Tsirelson's bound for a Bell operator with 3 + 3 observables

Hermitian operators Aᵢ on one system and Bⱼ on another all square to 1. Let E₀ be the least mean of H over all such operators and all states. Does the bound for numbers ±1 still hold?
  (a) H = A₁(B₁ + B₂) + A₂(B₁ − B₂ − B₃) + A₃(2B₁ − B₂ + 2B₃)
  (b) H = A₁(3B₁ + 2B₂) + A₂(3B₁ − 3B₂ + 3B₃) + A₃(3B₁ − 3B₂ − 3B₃)
  (c) H = A₁(B₁ + B₂) + A₂(B₁ + 2B₂ + B₃) + A₃(2B₁ − 2B₂ + 2B₃)
  (d) H = A₁(B₁ + B₂) + A₂(B₁ − 2B₂ − 2B₃) + A₃(B₁ − 2B₂ − B₃)

Bounds are rounded outwards (lower ones down, upper ones up). Percentages come from the rounded numbers as printed.

(a) Write H = Σ AᵢCᵢ. With numbers ±1, the best A's give −Σ|Cᵢ|, and B₁ = 1 loses nothing. The signs of the B's give Σ|Cᵢ| = 6 for +++, 4 for ++−, 6 for +−+, 4 for +−−. So classically H ≥ −6.

For operators, with braces for anticommutators,
  C₁² = 2 + {B₁, B₂}
  C₂² = 3 − {B₁, B₂} − {B₁, B₃} + {B₂, B₃}
  C₃² = 9 − 2{B₁, B₂} + 4{B₁, B₃} − 2{B₂, B₃}
Weights are chosen roughly in proportion to 1/√⟨Cᵢ²⟩ at a numerical minimum of ⟨H⟩. The anticommutators cancel or fit into squares: W = 4C₁² + 3C₂² + C₃² = 26 − {B₁, B₂} + {B₁, B₃} + {B₂, B₃} = 29 − [(B₁ + B₂ − B₃)²] ≤ 29. As ⟨AᵢCᵢ⟩² ≤ ⟨Cᵢ²⟩, Cauchy–Schwarz gives ⟨H⟩² ≤ (1/4 + 1/3 + 1)·29 = 551/12, and E₀ ≥ −6.7762.

In a singlet, spin components along unit vectors a and b have the mean product −a·b, so an Aᵢ along Cᵢ gives minus its length. With Pauli matrices Z and X, take B₁ = Z, B₂ = −(3/5)Z − (4/5)X, B₃ = (4/5)Z − (3/5)X. Then
  C₁ = (2/5)Z − (4/5)X, of length 2√5/5
  C₂ = (4/5)Z + (7/5)X, of length √65/5
  C₃ = (21/5)Z − (2/5)X, of length √445/5
and ⟨H⟩ ≤ −6.7258, which breaks the classical bound.

Hence −6.7762 ≤ E₀ ≤ −6.7258, a gap of 6.9% of the trial state's violation of the classical bound (6.7258 − 6 = 0.7258).

(b) The signs of the B's give Σ|Cᵢ| = 11 for +++, 11 for ++−, 13 for +−+, 13 for +−−. So classically H ≥ −13.

For operators,
  C₁² = 13 + 6{B₁, B₂}
  C₂² = 27 − 9{B₁, B₂} + 9{B₁, B₃} − 9{B₂, B₃}
  C₃² = 27 − 9{B₁, B₂} − 9{B₁, B₃} + 9{B₂, B₃}
Then W = 3C₁² + C₂² + C₃² = 93. So ⟨H⟩² ≤ (1/3 + 1 + 1)·93 = 217, and E₀ ≥ −√217 ≥ −14.7310.

Take B₁ = Z, B₂ = −(3/5)Z − (4/5)X, B₃ = (3/5)Z − (4/5)X. Then
  C₁ = (9/5)Z − (8/5)X, of length √145/5
  C₂ = (33/5)Z, of length 33/5
  C₃ = 3Z + (24/5)X, of length 3√89/5
and ⟨H⟩ ≤ −14.6687, which breaks the classical bound.

Hence −14.7310 ≤ E₀ ≤ −14.6687, a gap of 3.7% of the trial state's violation of the classical bound (14.6687 − 13 = 1.6687).

(c) The signs of the B's give Σ|Cᵢ| = 8 for +++, 6 for ++−, 6 for +−+, 4 for +−−. So classically H ≥ −8.

For operators,
  C₁² = 2 + {B₁, B₂}
  C₂² = 6 + 2{B₁, B₂} + {B₁, B₃} + 2{B₂, B₃}
  C₃² = 12 − 4{B₁, B₂} + 4{B₁, B₃} − 4{B₂, B₃}
Then W = 5C₁² + 3C₂² + 2C₃² = 52 + 3{B₁, B₂} + 11{B₁, B₃} − 2{B₂, B₃} = 76 − [(−3B₁ + B₂ + 2B₃)² + 5(B₁ − B₃)²] ≤ 76. So ⟨H⟩² ≤ (1/5 + 1/3 + 1/2)·76 = 1178/15, and E₀ ≥ −8.8620.

Take B₁ = Z, B₂ = (5/13)Z + (12/13)X, B₃ = (12/13)Z − (5/13)X. Then
  C₁ = (18/13)Z + (12/13)X, of length 6√13/13
  C₂ = (35/13)Z + (19/13)X, of length √1586/13
  C₃ = (40/13)Z − (34/13)X, of length 2√689/13
and ⟨H⟩ ≤ −8.7658, which breaks the classical bound.

Hence −8.8620 ≤ E₀ ≤ −8.7658, a gap of 13% of the trial state's violation of the classical bound (8.7658 − 8 = 0.7658).

(d) The signs of the B's give Σ|Cᵢ| = 7 for +++, 3 for ++−, 3 for +−+, 9 for +−−. So classically H ≥ −9.

For operators,
  C₁² = 2 + {B₁, B₂}
  C₂² = 9 − 2{B₁, B₂} − 2{B₁, B₃} + 4{B₂, B₃}
  C₃² = 6 − 2{B₁, B₂} − {B₁, B₃} + 2{B₂, B₃}
Then W = 6C₁² + C₂² + C₃² = 27 + 2{B₁, B₂} − 3{B₁, B₃} + 6{B₂, B₃} = 41 − [(B₁ − 2B₂ + 3B₃)²] ≤ 41. So ⟨H⟩² ≤ (1/6 + 1 + 1)·41 = 533/6, and E₀ ≥ −9.4252.

Take B₁ = Z, B₂ = −(3/5)Z − (4/5)X, B₃ = −(4/5)Z − (3/5)X. Then
  C₁ = (2/5)Z − (4/5)X, of length 2√5/5
  C₂ = (19/5)Z + (14/5)X, of length √557/5
  C₃ = 3Z + (11/5)X, of length √346/5
and ⟨H⟩ ≤ −9.3348, which breaks the classical bound.

Hence −9.4252 ≤ E₀ ≤ −9.3348, a gap of 27% of the trial state's violation of the classical bound (9.3348 − 9 = 0.3348).